Exactly solvable pieces for the spin-5/2 Heisenberg model on the maple-leaf lattice, J = (1, 1/3, −1/3)

Spins 5/2 sit on the infinite maple-leaf lattice (3⁴.6). Its 2D cell has six sites (A1 to A6), and A4(0,−1) is A4 shifted by (0,−1) cells. Each cell's 15 bonds form three symmetry classes:
class 1, J₁ = 1: A1–A2, A1–A5, A2–A5, A3–A4, A3–A6, A4–A6 (making triangles)
class 2, J₂ = 1/3: A1–A4(0,−1), A2–A6, A3–A5(−1,0) (making dimers)
class 3, J₃ = −1/3: A1–A3(1,0), A1–A6(0,−1), A2–A3, A2–A4(0,−1), A4–A5(−1,0), A5–A6 (making hexagons)
H = Σ J Sᵢ·Sⱼ counts each bond once, with ħ = 1. Bound the ground-state energy per site, e.

Decimal bounds are rounded outwards (lower ones down, upper ones up). Gaps and percentages come from the printed numbers.

Let cₖ be the mean of ⟨S·S⟩ over class k. The classes have 1, 1/2 and 1 bonds per site, so e = c₁ + (1/6)c₂ − (1/3)c₃. An operator inequality on a small piece, averaged over its symmetry copies, constrains c₁, c₂ and c₃ in any state. Minimizing e under such constraints gives a lower bound. A piece's sites are numbered as listed, and a sum of spins shares its letter with its quantum number.

Single bonds allow −35/4 ≤ c₁, c₂, c₃ ≤ 25/4, so e ≥ −295/24, with the optimum c = (−35/4, −35/4, 25/4).

Stars.
(a) On the two-arm star {A1, A2, A5}, K = S₂+S₃ and T = S₁+K give S₁·K = (1/2)T(T+1) − (1/2)K(K+1) − 35/8, with minimum −15 at (K, T) = (5, 5/2) (next −25/2 at (4, 3/2), then −23/2 at (5, 7/2)). Its two bonds of class 1 give 2c₁ ≥ −15, which the last optimum's −35/2 violates.
(b) On the three-arm star {A1, A2, A5, A4(0,−1)}, K = S₂+S₃+S₄ and T = S₁+K give S₁·K = (1/2)T(T+1) − (1/2)K(K+1) − 35/8, with minimum −85/4 at (K, T) = (15/2, 5) (next −75/4 at (13/2, 4), then −65/4 at (11/2, 3)). Its bonds 1–2, 1–3 (class 1) and 1–4 (class 2) give 2c₁ + c₂ ≥ −85/4, which the last optimum's −105/4 violates.
By c₃ ≤ 25/4, (a) and (b), e = (1/3)(−c₃) + (1/3)(2c₁) + (1/6)(2c₁ + c₂) ≥ −25/12 − 5 − 85/24 = −85/8, now at c = (−15/2, −25/4, 25/4).

Simplices.
(c) On the triangle {A1, A2, A5}, T = S₁+S₂+S₃ gives S₁·S₂ + S₁·S₃ + S₂·S₃ = (1/2)T(T+1) − 105/8, with minimum −51/4 at T = 1/2 (next −45/4 at 3/2, then −35/4 at 5/2). Its three bonds of class 1 give 3c₁ ≥ −51/4, which the last optimum's −45/2 violates.
By c₂ ≥ −35/4, c₃ ≤ 25/4 and (c), e = (1/6)c₂ + (1/3)(−c₃) + (1/3)(3c₁) ≥ −35/24 − 25/12 − 17/4 = −187/24, now at c = (−17/4, −35/4, 25/4).

Complete multipartite pieces gain nothing, as c = (−17/4, −35/4, 25/4) still satisfies both inequalities kept for these pieces: 2c₁ + c₂ + c₃ ≥ −30, from equal weights on the square {A1, A2, A5, A4(0,−1)} (opposite corners first); and 2c₁ + 2c₃ ≥ −30, from equal weights on the square {A1, A4(1,0), A5, A3(1,0)} (opposite corners first).

Pieces with weighted inner bonds.
(d) On the tailed triangle {A1, A4(0,−1), A2, A5}, K = S₃+S₄, L = S₂+K and T = S₁+L give 6S₁·L + 5S₃·S₄ = 3T(T+1) − 3L(L+1) + (5/2)K(K+1) − 70, with minimum −445/4 at (K, L, T) = (2, 9/2, 2) and (3, 11/2, 3) (next −425/4 at (1, 7/2, 1) and (4, 13/2, 4)). Its bonds 1–3, 1–4, 3–4 (class 1) and 1–2 (class 2), counted with their weights, give 17c₁ + 6c₂ ≥ −445/4, which the last optimum's −499/4 violates.
By c₃ ≤ 25/4, (c) and (d), e = (1/3)(−c₃) + (19/108)(3c₁) + (1/36)(17c₁ + 6c₂) ≥ −25/12 − 323/144 − 445/144 = −89/12, now at c = (−17/4, −13/2, 25/4).

Trial states give upper bounds.
Point the spins in a plane, with A1 at 0°, A2 at 120°, A3 at 135°, A4 at 15°, A5 at 240°, A6 at 255°, and turn them by 240° and 240° per cell along the two axes. Then c₁ = (25/4)cos 120°, c₂ = (25/4)cos 135° and c₃ = (25/4)cos 15°, so e ≤ −5.8739.
Put A4, A5 and A6 down and A1, A2 and A3 up, reversing with each step along the second axis. Then 4 of 6, 2 of 3 and 0 of 6 bonds are antiparallel, so c = (−25/12, −25/12, 25/4) and e ≤ −325/72 < −4.5138.
On each antiparallel bond, with i up and j down, now apply exp(−2iθ SˣᵢSʸⱼ), and write s = sin θ, u = cos θ. These gates commute, and a partner of spin S shortens a site's mean spin by u^(2S). Summing 2S over a site's partners gives m = 5 (A1, A4), 10 (A2, A6) and 15 (A3, A5). With g = uᵐ⁻¹, a gated bond's ⟨S·S⟩ is multiplied by gᵢgⱼ + s(gᵢ + gⱼ), and any other's by u^(2S) for each partner that its ends don't share:
  c₁ = (25/12)u⁵ − (25/12)u¹⁸ − (25/12)u²³ − (25/12)su⁴ − (25/12)su⁹ − (25/6)su¹⁴
  c₂ = (25/12)u¹⁰ − (25/12)u¹⁸ − (25/12)u²⁸ − (25/6)su⁹ − (25/6)su¹⁴
  c₃ = (25/12)u¹⁰ + (25/6)u¹⁵
At s = 0.08, c ≈ (−2.4964, −2.4956, 5.9883) and e ≤ −4.9084.
Or isolate the triangles {A1, A2, A5} and {A3, A4, A6}, repeated in every cell. Rotation-averaged ground states make all other bonds vanish. On {A1, A2, A5}, the levels are those of (c). So e ≤ (−2 × 51/4)/6 = −17/4 = −4.25.

Each row keeps the pieces above it, except in the last column. Gaps run from the exact fractions above to the −5.8739 of the coplanar state, relative to its magnitude.
pieces added | inequalities kept for these pieces (the strongest for each left side) | e ≥ | gap | e ≥ from these and single bonds
single bonds | 6 | −12.2917 | 109% | −12.2917
stars | 13 | −10.6250 | 81% | −10.6250
simplices | 2 | −7.7917 | 33% | −7.7917
complete multipartite pieces | 2 | −7.7917 | 33% | −12.2917
pieces with weighted inner bonds | 409 | −7.4167 | 26% | −7.5298
The last column also rests on:
  21c₁ ≥ −375/4, from weights 8 (1–2, 1–3) and 5 (2–3) on the triangle {A1, A2, A5}
  for pieces with weighted inner bonds, e = (1/3)(−c₃) + (19/756)(21c₁) + (1/36)(17c₁ + 6c₂) ≥ −25/12 − 2375/1008 − 445/144 = −1265/168
Of the inequalities kept in all rows together, 419 aren't printed above, as no bound in the table needs them.

So −7.4167 ≤ e ≤ −5.8739. The coplanar state, with c ≈ (−3.125, −4.4194, 6.0370), leaves slack 0.2130 in c₃ ≤ 25/4, 3.3750 in (c) and 31.6086 in (d). Multiplied by 1/3, 19/108 and 1/36, that is 5%, 38% and 57% of the gap of 1.5428. With e ≤ −5.8739, single bonds and the lettered inequalities force −4.250 ≤ c₁ ≤ −2.332; c₂ ≤ 2.757; c₃ ≥ 1.621.

Varying J₂ alone also uses:
  −2c₁ + 5c₂ − 2c₃ ≥ −175/4, from weights 5 (2–3) and −2 (1–2, 1–3) on the triangle {A1, A5, A3(1,0)}
The bound is then a broken line:
J₂ | optimal c | e ≥
0 to 12/17 | (−17/4, −13/2, 25/4) | −19/3 − (13/4)J₂
12/17 to 2 | (−1475/388, −3015/388, 25/4) | −3425/582 − (3015/776)J₂